Certifying the spin gap of a C₁₂H₁₂ hydrocarbon with one pentagon in the Hubbard model

The molecule is C₁₂H₁₂, with the SMILES C=CC1=CC(=C(C=C)C=C)C=C1. Its 12 carbons, numbered in that order, have one π orbital each, and the 12 bonds are 1–2–…–8, 9–10, 11–12, 3–12, 5–11 and 6–9. The Hamiltonian is H = −t Σ hᵢⱼ + U Σ nᵢ↑nᵢ↓, where hᵢⱼ = Σσ (c†ᵢσ cⱼσ + h.c.) hops along a bond. Here t = 1 and U = 1, so energies are in units of t.

For 12 π electrons in this finite lattice model, E(S) is the lowest energy with total spin S. Which spin lies lowest, and by how much?

Bounds are rounded outwards (lower ones down, upper ones up). Gaps and percentages come from the rounded numbers.

The Hückel levels are −2.310, −1.826, −1.225, −1, −0.669, −0.473, 0.116, 0.899, 1, 1.409, 1.925 and 2.155, so 12 free electrons close a shell below a gap of 0.589. Atom by atom, the frontier orbitals are (0.54, 0.25, −0.42, −0.43, 0.21, 0.12, −0.08, −0.16, −0.08, −0.16, 0.41, −0.02) at −0.473 and (0.20, −0.02, −0.20, 0.25, 0.17, −0.49, −0.06, 0.50, −0.06, 0.50, 0.22, −0.20) at 0.116. The odd ring on atoms 3, 4, 5, 11 and 12 puts the graph outside Lieb's theorem. The table has the first four of the seven possible spins.

S | multiplets | free electrons | E(S) ≤ (Lanczos vector)
0 | 226,512 | −15.01 | −12.210
1 | 382,239 | −14.42 | −11.748
2 | 196,625 | −12.85 | −10.467
3 | 44,044 | −10.85 | −8.853

The trial states suggest Δ = E(1) − E(0) ≈ 0.462, but a positive lower bound on Δ needs a lower bound on E(1) above −12.210. We minimize ⟨H⟩ over moments for which ⟨A†B⟩ is a positive semidefinite matrix, and verify the dual solution in interval arithmetic. The sector enters as ⟨A†Z⟩ = 0 for Z = Σnᵢ − 12 and the total Sᶻ − S and S⁺, which annihilate a multiplet's top state. Moments are averaged over the symmetry (7↔9, 8↔10). Rung 0 draws A and B from 1, cᵢσ, nᵢ, nᵢ↑nᵢ↓, cᵢ↑cᵢ↓ and the spins Sᵢ, and each later rung adds a family, all together with adjoints, spin-rotated images and i ↔ j.

rung | added | moments | seconds | E(0) ≥ | E(1) ≥ | Δ ≥ | Δ ≤
0 | – | 354 and 648 | 0.5 | −14.805 | −14.328 | −2.118 | 3.057
1 | nᵢ↓cᵢ↑ on the 12 atoms | 496 and 932 | 0.9 | −12.421 | −11.965 | 0.245 | 0.673
2 | Sᶻᵢcⱼ↑ + S⁻ᵢcⱼ↓ on the 12 bonds | 1010 and 1997 | 4.9 | −12.298 | −11.847 | 0.363 | 0.550
3 | Sᶻᵢcₖ↑ + S⁻ᵢcₖ↓ on the 15 pairs i, k two bonds apart | 2054 and 4321 | 39 | −12.251 | −11.809 | 0.401 | 0.503

Rung 1 is the first to prove Δ > 0, and the last bracket is 22% as wide as the expected gap. For the other spins, rung 1 without the condition on S⁺ gives E(S) ≥ −10.729 for all S ≥ 2. So the ground state is a singlet, and these bounds put every other spin at least 0.401 higher. The differences of each rung's two lower bounds, 0.456, 0.451 and 0.442 from rung 1 on, are only estimates. At rung 2, a rotation-invariant mixture with only ⟨S²⟩ ≥ 2 has 1010 moments and gives E(1) ≥ −12.298, a loss of 0.451. Keeping Sᶻ = 1 but dropping the condition on S⁺ gives −11.847, with no loss at these digits.

Some uncertified moments at rung 3, beside the symmetry-averaged trial states', are:

moment | S = 0, optimum | S = 0, trial | S = 1, optimum | S = 1, trial
⟨Sᶻ₁⟩ | 0.000 | 0.000 | 0.174 | 0.185
⟨Sᶻ₂⟩ | 0.000 | 0.000 | 0.005 | −0.002
⟨Sᶻ₃⟩ | 0.000 | 0.000 | 0.109 | 0.121
⟨Sᶻ₄⟩ | 0.000 | 0.000 | 0.148 | 0.149
⟨Sᶻ₅⟩ | 0.000 | 0.000 | 0.022 | 0.012
⟨Sᶻ₆⟩ | 0.000 | 0.000 | 0.131 | 0.143
⟨Sᶻ₇⟩ | 0.000 | 0.000 | −0.018 | −0.025
⟨Sᶻ₈⟩ | 0.000 | 0.000 | 0.151 | 0.157
⟨h₁₂⟩ | 1.720 | 1.740 | 1.495 | 1.496
⟨h₂₃⟩ | 0.873 | 0.851 | 1.068 | 1.075
⟨h₃₄⟩ | 1.323 | 1.347 | 0.835 | 0.776
⟨h₃,₁₂⟩ | 0.938 | 0.936 | 1.080 | 1.105
⟨h₄₅⟩ | 1.034 | 1.020 | 1.290 | 1.356
⟨h₅₆⟩ | 1.153 | 1.167 | 0.896 | 0.876
⟨h₅,₁₁⟩ | 0.932 | 0.934 | 0.901 | 0.878
⟨h₆₇⟩ | 0.934 | 0.921 | 1.021 | 1.018
electrons per orbital at −1.000 | 1.971 | 1.972 | 1.971 | 1.973
electrons per orbital at −0.669 | 1.959 | 1.971 | 1.901 | 1.970
electrons per orbital at −0.473 | 1.925 | 1.964 | 1.085 | 1.007
electrons per orbital at 0.116 | 0.095 | 0.047 | 0.960 | 0.997

For other values of U the first rungs give these lower bounds on Δ.

U | E(0) ≤ | E(1) ≤ | difference | rung 1 | rung 2
2 | −9.912 | −9.553 | 0.359 | −0.234 | 0.093
4 | −6.744 | −6.521 | 0.223 | −0.836 | −0.253
8 | −3.844 | −3.723 | 0.121 | −0.939 | −0.322
16 | −2.001 | −1.938 | 0.063 | −0.630 | −0.200